Ground state of 5 logarithmic charges on the interval (0, 1) beside 2 fixed charges

5 classical unit charges move on the interval (0, 1), with the pair energy −ln|x − x′|. Each also has the energy U(x) = −3 ln|x| − 5 ln|x − 1|, from a charge 3 fixed at 0 and a charge 5 fixed at 1. Find the lowest energy E₀, and how close small clusters come to it from below.

Bounds are rounded outwards (lower ones down, upper ones up). Gaps come from the printed bounds.

With the order fixed, every term is convex, so the energy lies above its tangent plane and a stationary point is that sector's minimum. Following Stieltjes, let y = Π(x − x_i). The force on x_i from the other mobile charges is y″/(2y′), and must equal U′ = −3/x − 5/(x − 1). So (x² − x)y″ + (16x − 6)y′ vanishes at all 5 zeros of y, and is a multiple of y. The leading power fixes the factor as 100.

The operator acts as x ↦ 16x − 6, x² ↦ 34x² − 14x, x³ ↦ 54x³ − 24x², x⁴ ↦ 76x⁴ − 36x³, x⁵ ↦ 100x⁵ − 50x⁴. Matching powers from the top, each coefficient is the one before times −25/12, −18/23, −4/11, −1/6, −3/50, so y is proportional to the shifted Jacobi polynomial 3036x⁵ − 6325x⁴ + 4950x³ − 1800x² + 300x − 18, with zeros at 0.138, 0.263, 0.406, 0.559, 0.717.

The energy needs only symmetric functions. The discriminant Π(x_i − x_j)² is 2⁻¹⁰·3⁻²·5⁵·11⁻⁵·13³·23⁻⁷, while |y(0)| = 2⁻¹·3·11⁻¹·23⁻¹ and |y(1)| = 2⁻²·3⁻¹·13·23⁻¹. So
E₀ = 18 ln 2 + 3 ln 3 − 2.5 ln 5 + 5.5 ln 11 − 6.5 ln 13 + 11.5 ln 23,
which lies between 44.323327 and 44.323328.

Cluster bounds, for comparison. Averaging over all subsets of m charges, E is 20/(m(m − 1)) times the mean energy of a subset in the weaker field tU, with t = (m − 1)/4. The same equation gives a subset's minimum. The last column is the gap per pair, relative to the unit coupling.
m | t | polynomial | best positions | minimum | factor | lower bound | gap
2 | 1/4 | 24x² − 20x + 3 | 0.196, 0.637 | 3.91857 | 10 | 39.185 | 51%
3 | 1/2 | 44x³ − 55x² + 20x − 2 | 0.165, 0.406, 0.68 | 12.61606 | 10/3 | 42.053 | 23%
4 | 3/4 | 26112x⁴ − 43520x³ + 24960x² − 5720x + 429 | 0.149, 0.313, 0.503, 0.702 | 26.07209 | 5/3 | 43.453 | 8.7%